A strict-correlation bound on the ground state of five electrons hopping on 9 sites of a face-centred cubic lattice

A finite lattice model has five spin-polarized electrons, at most one per site. With coordinates in units of 1/√2, the sites are A (1,0,0), B (2,1,0), C (1,2,0), D (2,0,1), E (1,1,1), F (3,1,1), G (2,2,1), H (0,1,2), J (1,2,2). The softened Coulomb pair energy 500/√(r² + 9) is rounded to w = 158, 151, 144, 139, 134 at squared distances r² = 1, 2, 3, 4, 5. With n_i counting the particles on site i, the Hamiltonian is Ĥ = T + W, where W is the total repulsion and T hops with amplitude −t = −20 along the bonds AB, AD, AE, BC, BD, BE, BF, BG, CE, CG, DE, DF, EG, EH, EJ, FG, GJ, HJ. E₀ is its lowest eigenvalue.

Bounds are rounded outwards (lower ones down, upper ones up). Gaps come from the printed numbers.

The pair energies are
    B   C   D   E   F   G   H   J
A 158 151 158 158 144 144 144 139
B     158 158 158 158 158 139 144
C         144 158 144 158 144 151
D             158 158 151 144 144
E                 151 158 158 158
F                     158 134 144
G                         144 158
H                             158

Upper bounds. Without hopping, the best configuration (list of occupied sites) is ACFHJ, with repulsion 151 + 144 + 144 + 139 + 144 + 144 + 151 + 134 + 144 + 158 = 1453, so E₀ ≤ 1453. A trial vector from diagonalizing 126 states gives E₀ ≤ 1350.275, with ⟨n⟩ = A 0.65, B 0.27, C 0.69, D 0.33, E 0.22, F 0.80, G 0.38, H 0.94, J 0.74 (rounding makes them total 5.02). Gaps are relative to the 102.725 that hopping gains.

Lower bounds. For any potential u, Ĥ = (T + Σ u_i n_i) + (W − Σ u_i n_i). The first part describes free fermions, and is at least the sum of its lowest filled levels, which are rounded down here. The second is classical, and is at least its minimum over the 126 configurations.
1. Take u = 0. The filled levels sum to −89.351 − 32.309 − 19.108 − 7.320 + 13.091 = −134.997. The classical minimum is 1453, at ACFHJ. So E₀ ≥ 1318.003 (gap 31%).
2. Take the mean field of the trial occupations, Σ_{j≠i} w_ij ⟨n_j⟩, rounded and shifted: u = (50, 130, 53, 113, 161, 22, 117, 0, 47). The filled levels sum to −15.041 + 1.738 + 33.486 + 43.761 + 52.897 = 116.841. The classical minimum is 1545 − 568 = 977, at BDEGJ. So E₀ ≥ 1093.841 (gap 250%).
3. Maximize over u, which is Kohn–Sham theory with the strictly correlated functional, and round: u = (8, 26, 17, 20, 45, 7, 31, 0, 19). The filled levels sum to −64.965 − 19.728 − 3.200 + 5.046 + 25.670 = −57.177. The classical minimum is 1462 − 60 = 1402, at ABFHJ (tied with 11 others). So E₀ ≥ 1344.823 (gap 5.3%).

Before u is rounded, mixtures of the free ground states and of the classical minima share one density, A 0.65, B 0.28, C 0.69, D 0.35, E 0.23, F 0.75, G 0.39, H 0.93, J 0.73 (uncertified). The determinant of the filled levels is itself a trial state, with energy at most 1350.8. The gap of 5.452 has two sources: the trial vector lies 0.470 above step 3's sum of levels and 4.982 above its classical minimum. Eight of the vector's likeliest configurations are
configuration | repulsion W | Σu | W − Σu above its minimum | probability
ACFHJ | 1453 | 51 | 0 | 0.193
CDFHJ | 1465 | 63 | 0 | 0.082
ACFGH | 1465 | 63 | 0 | 0.072
ABFHJ | 1462 | 60 | 0 | 0.057
AFGHJ | 1467 | 65 | 0 | 0.053
BCFHJ | 1474 | 69 | 3 | 0.039
ACDHJ | 1477 | 64 | 11 | 0.034
CEFHJ | 1500 | 88 | 10 | 0.029

Changing the hopping, with u optimized anew and each gap relative to that hopping's gain:
t | E₀ ≥, with u = 0 | E₀ ≥, best u | E₀ ≤ | gap
3 | 1432.7 | 1446.36 | 1447.34 | 17%
10 | 1385.5 | 1408.34 | 1412.14 | 9.3%
20 | 1318.0 | 1344.823 | 1350.275 | 5.3%
30 | 1250.5 | 1279.04 | 1285.25 | 3.7%
100 | 778.0 | 809.47 | 816.96 | 1.2%
300 | −572.0 | −539.51 | −531.57 | 0.40%